Moment hierarchy for a Kitaev-type model in a field on the square-octagon lattice, K = (−1, −1), h = 0.1

Spins 1/2 with Pauli matrices σ = (X, Y, Z) sit on the infinite square-octagon lattice (4.8²). Its 2D cell has eight sites (A1 to A8), and A5(0,1) is A5 shifted by (0,1) cells. Each cell's twelve bonds form two symmetry classes:
class 1, K₁ = −1: x-bonds A1–A8, A2–A5, A3–A4, A6–A7; y-bonds A1–A3, A2–A7, A4–A8, A5–A6 (making squares)
class 2, K₂ = −1: z-bonds A1–A2, A3–A5(0,1), A4–A6(1,1), A7–A8(−1,0) (making dimers)
H = Σ K σᵞᵢσᵞⱼ − h Σ (Xᵢ + Yᵢ + Zᵢ) counts each bond once, with h = 0.1. Here γ is the bond's own axis. Bound the ground-state energy per site, e.

Bounds and proved ranges are rounded outwards (lower ends down, upper ends up), and the levels in the term-by-term sum down. Gaps and percentages come from the printed numbers.

Let k₁, k₂ be the means of ⟨σᵞσᵞ⟩ over each class and m that of ⟨X + Y + Z⟩ over the sites. Then e = −k₁ − 0.5 k₂ − 0.1 m. A symmetry that permutes the bonds' axes permutes X, Y and Z with them, by a rotation that includes time reversal if the permutation is odd. One bond is diagonal in Bell states, with levels 1, 1, −1, −1. X + Y + Z is ±√3. Term by term, e ≥ −(3/2) × 1 − 0.1733 = −1.6733.

Any state bounds e from above. These repeat a unit along the given cell vectors, perhaps with commuting or disjoint gates on top, so that interval arithmetic can evaluate them on the infinite lattice.
optimized unit | repeated by | e ≤
eight unentangled spins | (1,0) (0,1) | −0.6732
eight spins with 12 commuting gates exp(−iθSᶻSᶻ), one a bond, in local axes | (1,0) (0,1) | −0.8363
one 16-site cluster | (1,1) (1,−1) | −0.8582
one 16-site cluster joined by three 4-site gates | (1,0) (0,2) | −0.8702

The matrix ⟨P†Q⟩ over any list of operators is positive semidefinite in every state. A ground state averaged over symmetries keeps its energy, so entries can be equated under translations and 16 point operations. Optimizing over the remaining entries, or moments, is a semidefinite program, whose dual certificate is verified in interval arithmetic. The list is centred on A1, with 1 included, and reach is the sum of an operator's sites' distances from the centre, in bonds. For example, with A1, A8, A3, A2 as sites 0 to 3, the matrix's real part includes
P \ Q | X₀ | X₁ | iY₀ | iY₀Z₃ | iZ₀Y₂
X₀ | 1 | k₁ | −⟨Z₀⟩ | −k₂ | k₁
X₁ | k₁ | 1 | 0 | 0 | 0
iY₀ | −⟨Z₀⟩ | 0 | 1 | ⟨Z₀⟩ | 0
iY₀Z₃ | −k₂ | 0 | ⟨Z₀⟩ | 1 | 0
iZ₀Y₂ | k₁ | 0 | 0 | 0 | 1

rung | operators added (how many) | moments | e ≥ | relative gap to −0.8702 | uncertified k₁, k₂, m | seconds
1 | X, Y, Z to reach 1 (12); H's own bond strings to reach 1 (3) | 36 | −0.9341 | 7.3% | 0.55, 0.55, 1.08 | <0.1
2 | X, Y, Z to reach 2 (27); H's own bond strings to reach 3 (9) | 134 | −0.9341 | 7.3% | 0.55, 0.55, 1.08 | <0.1
3 | other Pauli strings on bonds to reach 1 (24) | 318 | −0.9191 | 5.6% | 0.55, 0.55, 0.95 | 0.1
4 | products of spins two steps apart to reach 2 (72) | 967 | −0.9134 | 5.0% | 0.55, 0.55, 0.89 | 2
5 | X, Y, Z to reach 3 (51); H's own bond strings to reach 5 (18); three-spin products to reach 2 (81) | 3226 | −0.8960 | 3.0% | 0.53, 0.52, 1.02 | 23
Three-spin products live on connected triples.

Starting from rung 4's −0.9134, each group of operators is either dropped or extended by one shell, and the extensions' gains were used to choose rung 5:
operators | e ≥ if dropped | next reach (how many) | moments | e ≥ if extended
X, Y, Z | −0.9230 | 3 (51) | 1629 | −0.9115
H's own bond strings | −0.9213 | 5 (18) | 1234 | −0.9122
other Pauli strings on bonds | −0.9331 | 3 (72) | 2244 | −0.9045
products of spins two steps apart | −0.9191 | not run | – | –
three-spin products | absent | 2 (81) | 1048 | −0.9078
Dropping other Pauli strings on bonds costs most, 0.0197 or 46% of that rung's gap. Of the extensions that were run, that of other Pauli strings on bonds gains most, 0.0089 or 21% of that rung's gap.

Rung 5 raises the −1.6733 found by hand to −0.8960, with a separate certificate that isn't printed. So −0.8960 ≤ e ≤ −0.8702, which is 0.1970 to 0.2228 below the unentangled state's −0.6732. Diagonalizing 16 sites with periods (1,1) (1,−1) gives an uncertified −0.8763. Minimizing and maximizing a mean under rung 4 and e ≤ −0.8702 bounds it too.
symmetry-averaged mean | rung 5, uncertified | best trial state | proved range
k₁ | 0.533 | 0.498 | 0.374 to 0.660
k₂ | 0.521 | 0.491 | 0.261 to 0.794
m | 1.024 | 1.264 | 0.042 to 1.486

At other values of h, rung 4 and a state with commuting gates, its repeating unit and angles chosen afresh for each row, give these bounds, beside the rung's uncertified means:
h | e ≥ | e ≤ | relative gap | k₁ | k₂ | m
0.3 | −1.1675 | −1.1426 | 2.2% | 0.48 | 0.49 | 1.47
0.5 | −1.4770 | −1.4641 | 0.88% | 0.45 | 0.45 | 1.60
0.9 | −2.1342 | −2.1283 | 0.28% | 0.42 | 0.42 | 1.67